Lowest level of a decomino with hard, free and attractive walls

· A B C D
· E F G ·
H I J · ·

In the union of these 10 unit squares, a particle has the energy ∫|∇ψ|² + ∮αψ², so that ∂ψ/∂n + αψ = 0 on the boundary. Here α = −1 along the right of J; α = 0 (free, or Neumann) along the left of H, the right of G and the right of D; and α = ∞ (hard, ψ = 0) on every other wall. Bound the lowest eigenvalue λ, in the continuum, and decide its sign. Also bound s = ∫ψ² over the wall with α = −1, for the normalized ground state.

Bounds are rounded outwards (lower ones down, upper ones up). Gaps and the bounds on s come from the printed numbers.

Along a straight run of squares, the energy per unit probability is at least the lowest level of an interval with the same length and end coefficients.

direction | runs | length | α at the ends | level ≥
along x | ABCD | 4 | 0, ∞ | 0.154
along x | EFG | 3 | 0, ∞ | 0.274
along x | HIJ | 3 | −1, 0 | −1.010
along y | AEI, BFJ | 3 | ∞, ∞ | 1.096
along y | CG | 2 | ∞, ∞ | 2.467
along y | D, H | 1 | ∞, ∞ | 9.869

No square's two runs are cheaper than I's, so slicing gives λ ≥ 0.086.

From above, try a piecewise bilinear ψ with these corner values:

· 0 0 0 0 0
· 0 8 7 0 0
0 0 7 0 0 ·
0 0 0 0 · ·

Summed over A to J, ∫|∇ψ|² = (256 + 340 + 196 + 0 + 340 + 228 + 196 + 0 + 196 + 196)/6 = 974/3 and ∫ψ² = (256 + 676 + 196 + 0 + 676 + 1194 + 196 + 0 + 196 + 196)/36 = 1793/18. The integral of ψ² is 0 where α = −1. So λ ≤ 5844/1793 ≤ 3.260.

Hersch's method gives each shared edge its own number p, and adds p∫ψ² over that edge to the energy on one side and −p∫ψ² on the other, which changes nothing in total. Each square then separates into intervals with these Robin coefficients at their ends (α at walls), and λ is at least the lowest square's level. The table gives each interval's two coefficients and its ground state, with rounded constants and coordinates measured within the square, and adds up the exact levels, each rounded down.

square | x ends: ground state | y ends: ground state | level ≥
A | (∞, −0.5): sin(1.17x) | (−0.8, ∞): sin(0.759(1−y)) | 1.358 + 0.576 = 1.934
B | (0.5, 0.2): cos(0.802x − 0.56) | (−0.6, ∞): sin(1.05(1−y)) | 0.643 + 1.108 = 1.751
C | (−0.2, 2.8): sin(1.03(1−x) + 0.35) | (−0.7, ∞): sin(0.921(1−y)) | 1.054 + 0.847 = 1.901
D | (−2.8, 0): cosh(2.82(1−x)) | (∞, ∞): sin(πy) | −7.953 + 9.869 = 1.916
E | (∞, −0.7): sin(0.921x) | (0.3, 0.8): cos(0.981y − 0.30) | 0.847 + 0.962 = 1.809
F | (0.7, 1.2): cos(1.26x − 0.51) | (−0.2, 0.6): cos(0.497y + 0.38) | 1.599 + 0.246 = 1.845
G | (−1.2, 0): cosh(1.37(1−x)) | (∞, 0.7): sin(1.92y) | −1.869 + 3.687 = 1.818
H | (0, −2.8): cosh(2.82x) | (∞, ∞): sin(πy) | −7.953 + 9.869 = 1.916
I | (2.8, −0.7): sin(0.287x + 0.10) | (∞, −0.3): sin(1.35y) | 0.082 + 1.829 = 1.911
J | (0.7, −1): cosh(1.05x + 0.80) | (∞, 0.2): sin(1.69y) | −1.103 + 2.851 = 1.748

Hence λ ≥ 1.748, set by J. Subdividing tightens this. Each row below uses the optimal p on its grid for the lower bound, and Rayleigh–Ritz with piecewise biquadratic functions for the upper one. The best trial state's kinetic energy is 2.48. Graded parts grow as 1:3:5:… from both ends.

parts per side | numbers p | functions | lower | upper | gap/kinetic energy | time
1 | 12 | 29 | 1.816 | 2.511 | 28% | 7 ms
2 equal | 64 | 141 | 1.954 | 2.418 | 19% | 10 ms
4 graded | 288 | 605 | 2.124 | 2.332 | 8.4% | 30 ms
8 graded | 1216 | 2493 | 2.208 | 2.297 | 3.6% | 0.1 s
16 graded | 4992 | 10109 | 2.246 | 2.283 | 1.5% | 0.6 s

The attraction is too weak to pull λ below zero, which slicing is the first to prove.

If α = −1 is changed to β, the old ground state shows that the new level is at most 2.283 + (β + 1)s.

β | lower | upper | hence
−1.5 | 2.060 | 2.138 | s ≤ 0.446
−1.1 | 2.209 | 2.266 | s ≤ 0.740
−0.9 | 2.255 | 2.306 | nothing
−0.5 | 2.318 | 2.360 | s ≥ 0.0700

The best biquadratic trial state has s = 0.199.